The vertical singlet–triplet gap of sulfur dioxide, by partitioning

Sulfur dioxide, SO₂, lies in the yz plane, with z pointing from S along the bisector of its two equal bonds. It has S–O = 1.46 Å and ∠OSO = 118°. Ĥ is the Coulomb Hamiltonian of 14 electrons (18 more are frozen) in 10 orbitals: 6a₁² 4b₂² 7a₁² 2b₁² 5b₂² 1a₂² 8a₁² of Hartree–Fock (RHF) in cc-pVDZ, and the 3 virtual combinations closest to the STO-3G space. Its rounded integrals define a finite-basis problem, not the continuum one. Energies are in mEh, with totals counted from E(RHF) = −547.177 Eh. The Fock levels are 6a₁ −873 (57% on O), 4b₂ −685 (83% on O), 7a₁ −682 (62% on O), 2b₁ −650 (54% on O), 5b₂ −525 (100% on O), 1a₂ −499 (100% on O), 8a₁ −485 (69% on O), 3b₁ 72 (54% on S), 9a₁ 426 (55% on S) and 6b₂ 505 (63% on S). Percentages are uncertified weights of orbitals on sets of like atoms and, below, of vectors in excitations i → a of the RHF determinant (only the largest are listed). The active orbitals are then relaxed to minimize the mean energy of the two states below (CASSCF), and keep their names.

Bound G = E(triplet) − E(singlet) between the lowest states of each spin in these orbitals (labels in C₂v), from growing sets of perturbatively selected configurations. Bounds are rounded outwards. Widths are taken from the printed bounds; other table entries, intermediate steps and diagnostics use unrounded values.

As an exception, the bounds on G come from the printed bounds on the two energies. The Ritz bound U is rounded up.

Each set starts from the heaviest configuration in its spin's lowest state, as found by an untimed diagonalization. The kept configurations give a Ritz bound U, with residual r. Replacing Ĥ's block among the others by anything smaller gives a lower bound, as a small Schur complement. Two choices are a flat floor q, and a scaled diagonal U + κ(D − U), with D each configuration's mean energy. The best q and κ are found from that whole block, and proved by Cholesky factorizations. For small r, the scaled bound is usually about U − e₂/κ, where e₂ = Σr²/(D − U) is the second-order correction.

The singlet (1294 ¹A₁ states) starts from RHF's occupations. Its largest second-order terms are 31.5 (5b₂ 1a₂ → 3b₁ 9a₁), 27.7 (1a₂ 8a₁ → 3b₁ 6b₂) and 27.4 (1a₂² → 3b₁²). With a residual norm of 436.44 and q = 188, the flat bound is 101.48 − √(86.52² + 436.44²) ≈ −343.5.
kept | ms | U | ‖r‖ | q | flat bound | e₂ | κ | scaled bound | state that limits κ
1 | 2700 | 15.0 | 436 | 188 | −343.5 | 195 | 0.32 | −287.2 | 43% 2b₁ → 3b₁
6 | 1800 | −38.7 | 345 | 190 | −311.0 | 102 | 0.43 | −215.4 | 54% 8a₁² → 3b₁²
24 | 2600 | −90.0 | 248 | 266 | −295.1 | 38.0 | 0.50 | −176.8 | 44% 5b₂² → 3b₁²
87 | 2100 | −115.6 | 128 | 312 | −256.6 | 7.88 | 0.56 | −131.8 | 51% 5b₂² → 3b₁²
240 | 1900 | −121.2 | 67.7 | 498 | −215.5 | 1.83 | 0.66 | −124.2 | 33% 4b₂ 5b₂ → 3b₁²
582 | 2800 | −122.88 | 23.1 | 573 | −124.40 | 0.181 | 0.73 | −123.15 | 24% 4b₂ 5b₂² → 3b₁² 6b₂
With 240 kept, the scaled bound is 1.1 under the uncertified −123.062, and the flat one 92.

The triplet (1748 ³B₁ states) starts from 8a₁ → 3b₁. Its largest second-order terms are 20.7 (4b₂ 5b₂ → 3b₁ 9a₁), 16.2 (4b₂ 1a₂ → 3b₁²) and 15.6 (5b₂ 1a₂ 8a₁ → 3b₁² 9a₁). With a residual norm of 398.34 and q = 171, the flat bound is 145.69 − √(25.31² + 398.34²) ≈ −253.5.
kept | ms | U | ‖r‖ | q | flat bound | e₂ | κ | scaled bound | state that limits κ
1 | 4600 | 120.4 | 398 | 171 | −253.5 | 174 | 0.16 | −205.7 | 71% 7a₁ → 3b₁
6 | 4400 | 83.2 | 331 | 198 | −206.4 | 95.4 | 0.30 | −123.5 | 73% 7a₁ → 3b₁
29 | 4400 | 45.8 | 264 | 379 | −129.7 | 49.4 | 0.54 | −41.9 | 39% 2b₁ → 9a₁
107 | 4400 | 15.6 | 157 | 409 | −116.4 | 14.6 | 0.56 | −17.5 | 41% 2b₁ → 9a₁
311 | 4000 | 3.9 | 73.0 | 470 | −49.8 | 2.28 | 0.68 | 0.1 | 19% 5b₂ 1a₂² → 3b₁ 9a₁ 6b₂
788 | 6100 | 1.80 | 21.1 | 725 | 1.05 | 0.161 | 0.69 | 1.54 | 5.8% 7a₁ 1a₂² → 3b₁ 6b₂²
With 311 kept, the scaled bound is 1.5 under the uncertified 1.635, and the flat one 51. Ignoring the signs outside the kept 311, as Gershgorin's discs do, would cut κ from 0.68 to −0.68.

Factorizations show that no other symmetry of either spin in this space falls below its bound. Row by row, with the better lower bound, G lies in [−220.7, 407.6], [−84.8, 298.6], [48.1, 222.6], [98.1, 147.4], [121.3, 128.1] and [124.42, 124.95]. The last is [3.385, 3.401] eV, with a width of 0.43% of the uncertified |G| = 124.7 mEh. In this space the singlet is lower, as row 3 is the first to show.

Varying ∠OSO, with new orbitals and about 45% kept:
∠OSO | singlet | energy | triplet | energy | G
90° | ¹A₁, 86% RHF's occupations | [−56.82, −56.52] | ³A₂, 90% 5b₂ → 3b₁ | [15.08, 15.32] | [71.60, 72.14]
110° | ¹A₁, 87% RHF's occupations | [−118.04, −117.77] | ³B₂, 93% 1a₂ → 3b₁ | [13.70, 13.86] | [131.47, 131.90]
118° | ¹A₁, 88% RHF's occupations | [−123.15, −122.88] | ³B₁, 89% 8a₁ → 3b₁ | [1.54, 1.80] | [124.42, 124.95]
130° | ¹A₁, 88% RHF's occupations | [−116.77, −116.46] | ³B₁, 90% 8a₁ → 3b₁ | [−2.31, −2.03] | [114.15, 114.74]
150° | ¹A₁, 86% RHF's occupations | [−76.30, −75.94] | ³B₁, 89% 8a₁ → 3b₁ | [10.29, 10.61] | [86.23, 86.91]
170° | ¹A₁, 83% RHF's occupations | [−21.65, −21.37] | ³B₁, 88% 8a₁ → 3b₁ | [35.14, 35.35] | [56.51, 57.00]

So G is higher at 110° than at any other value shown.